The total spin of the ground state of a Heisenberg magnet on a graph of seven sites and eight bonds

Site i has spin sᵢ and spin vector Sᵢ (ħ = 1). How large can the total spin of a ground state be, and how much does a larger spin cost?
  (a) H = 2S₁·S₂ + S₁·S₃ + S₂·S₄ + S₃·S₄ + 2S₃·S₅ + S₄·S₆ + 3S₅·S₆ + S₆·S₇, with all spins 1/2
  (b) H = 2S₁·S₂ + 2S₁·S₃ + 2S₂·S₄ + 2S₃·S₄ + S₃·S₅ + S₄·S₆ + S₅·S₆ + S₆·S₇, with spin 1 on sites 1 and 2; 1/2 on sites 3, 4, 5, 6 and 7

Bounds are rounded outwards (lower ones down, upper ones up). Percentages come from the rounded numbers as printed.

(a) First take 5a + 4b + 3c, where a = (1,2)(3,4)(5,6), b = (1,2)(3,5)(4,6), c = (1,3)(2,4)(5,6) are products of singlets (↑↓ − ↓↑)/√2, with the free spin up. Between two of them, Sᵢ·Sⱼ is −3/4 or 3/4 times the overlap if their bonds link i to j in an odd or even number of steps, and otherwise 0. So
  ⟨a|H|a⟩ = (3/4)(−2 − 1 − 3) = −9/2
  ⟨a|b⟩ = 1/2, ⟨a|H|b⟩ = (3/8)(−2 − 1 − 2 − 1 − 3) = −27/8
  ⟨a|c⟩ = 1/2, ⟨a|H|c⟩ = (3/8)(−2 − 1 − 1 − 1 − 3) = −3
  ⟨b|H|b⟩ = (3/4)(−2 − 2 − 1) = −15/4
  ⟨b|c⟩ = 1/4, ⟨b|H|c⟩ = (3/16)(−2 − 1 − 1 − 1 − 2 − 1 − 3) = −33/16
  ⟨c|H|c⟩ = (3/4)(−1 − 1 − 3) = −15/4
and ⟨H⟩ = [25·(−9/2) + 40·(−27/8) + 30·(−3) + 16·(−15/4) + 24·(−33/16) + 9·(−15/4)]/[25 + 40·(1/2) + 30·(1/2) + 16 + 24·(1/4) + 9] = −1923/364 ≤ −5.2829.

If the spins of two groups of sites add up to p ≥ q, the scalar product of their spin vectors is at least −q(p + 1). Two groups of sites whose spins add up to p and q have, at total spin S, a scalar product of at least [S(S+1) − p(p+1) − q(q+1)]/2. When a block's field μ equals one of its allowed values of S, S(S+1)/2 − μS is least there. A multiplet of spin 3/2 or more has a member with Σᵢ Sᵢᶻ ≥ 3/2. On it, write H as the sum of the left sides in
  (1/2)(−S₇ᶻ) ≥ −1/4
  S₁·S₂ − (S₁ + S₂)ᶻ ≥ (2 − 2·(3/4))/2 − 1 = −3/4
  S₃·S₅ − (S₃ + S₅)ᶻ ≥ −3/4
  (5/6)S₅·S₆ ≥ −(5/6)·(1/2)·(3/2) = −5/8
  (1/2)[S₅·S₆ − (S₅ + S₆)ᶻ] ≥ (1/2)[(2 − 2·(3/4))/2 − 1] = −3/8
  S₅·(S₃ + S₆) ≥ −(1/2)·2 = −1
  (1/3)S₆·(S₄ + S₅) ≥ −(1/3)·(1/2)·2 = −1/3
  (2/3)[S₆·(S₄ + S₇) − (3/2)(S₄ + S₆ + S₇)ᶻ] ≥ (2/3)[(15/4 − 3/4 − 2)/2 − 9/4] = −7/6
  (1/3)[S₆·(S₅ + S₇) − (3/2)(S₅ + S₆ + S₇)ᶻ] ≥ (1/3)[(15/4 − 3/4 − 2)/2 − 9/4] = −7/12
  (S₁ + S₄)·(S₂ + S₃) − (S₁ + S₂ + S₃ + S₄)ᶻ ≥ (2 − 2·2)/2 − 1 = −2
  2Σᵢ Sᵢᶻ ≥ 3
The shared terms add up: −1/2 − (2/3)·(3/2) − (1/3)·(3/2) + 2 = 0 for S₇ᶻ, S₆ᶻ; 1 + 1 = 2 for S₁·S₂, S₃·S₅; −1 − 1 + 2 = 0 for S₁ᶻ, S₂ᶻ, S₃ᶻ; −1 − 1/2 − (1/3)·(3/2) + 2 = 0 for S₅ᶻ; 5/6 + 1/2 + 1 + 1/3 + 1/3 = 3 for S₅·S₆; 1/3 + 2/3 = 1 for S₄·S₆; 2/3 + 1/3 = 1 for S₆·S₇; −(2/3)·(3/2) − 1 + 2 = 0 for S₄ᶻ. So its energy is at least −29/6 ≥ −4.8334.

Every ground state therefore has spin 1/2, and reaching spin 3/2 costs at least −29/6 + 1923/364 = 491/1092 ≥ 0.4496. Numerically (uncertified) the two energies are −5.411 and −4.047, so that is 33% of the true cost.

(b) First take the state with
  S₂ + S₃ (spin 3/2) and S₁ + S₄ (spin 3/2) coupled to spin 0, with scalar product −15/4
  S₅ + S₇ (spin 1) and S₆ coupled to spin 1/2 up, with scalar product −1 and ⟨S₅ᶻ⟩ = ⟨S₇ᶻ⟩ = 1/3, ⟨S₆ᶻ⟩ = −1/6
In a group of sites at its largest spin p, Sᵢ acts as sᵢ/p times the group's spin, and an inner bond gives sᵢsⱼ. The moments follow from a rule: if spins p and q are coupled to total spin S with Sᶻ = S, the first has the mean z component [S(S+1) + p(p+1) − q(q+1)]/(2S + 2). A bond between separate factors of the state gives ⟨Sᵢᶻ⟩⟨Sⱼᶻ⟩. This gives ⟨H⟩ = 2·(−5/3) + 2·(−5/6) + 2·(−5/6) + 2·(−5/12) − 1/2 − 1/2 = −17/2 = −8.5.

A multiplet of spin 3/2 or more has a member with Σᵢ Sᵢᶻ ≥ 3/2. On it, write H as the sum of the left sides in
  (1/2)(−S₇ᶻ) ≥ −1/4
  (1/2)[S₁·S₂ − (S₁ + S₂)ᶻ] ≥ (1/2)[(2 − 2·2)/2 − 1] = −1
  (1/2)[S₃·S₅ − (S₃ + S₅)ᶻ] ≥ −3/8
  (1/2)[S₄·S₆ − (S₄ + S₆)ᶻ] ≥ −3/8
  (1/2)S₃·(S₁ + S₄ + S₅) ≥ −(1/2)·(1/2)·3 = −3/4
  (1/2)S₄·(S₂ + S₆) ≥ −(1/2)·(1/2)·(5/2) = −5/8
  S₆·(S₅ + S₇) − (3/2)(S₅ + S₆ + S₇)ᶻ ≥ (15/4 − 3/4 − 2)/2 − 9/4 = −7/4
  (3/2)[(S₁ + S₄)·(S₂ + S₃) − (S₁ + S₂ + S₃ + S₄)ᶻ] ≥ (3/2)[(2 − 2·(15/4))/2 − 1] = −45/8
  2Σᵢ Sᵢᶻ ≥ 3
Here −1/2 − 1·(3/2) + 2 = 0 for S₇ᶻ, S₅ᶻ, S₆ᶻ; 1/2 + 3/2 = 2 for S₁·S₂, S₁·S₃, S₃·S₄, S₂·S₄; −1/2 − 3/2 + 2 = 0 for S₁ᶻ, S₂ᶻ, S₃ᶻ, S₄ᶻ; 1/2 + 1/2 = 1 for S₃·S₅, S₄·S₆. So its energy is at least −31/4 = −7.75.

Every ground state therefore has spin 1/2, and reaching spin 3/2 costs at least −31/4 + 17/2 = 3/4 = 0.75. Numerically the two energies are −8.675 and −7.237, so that is 52% of the true cost.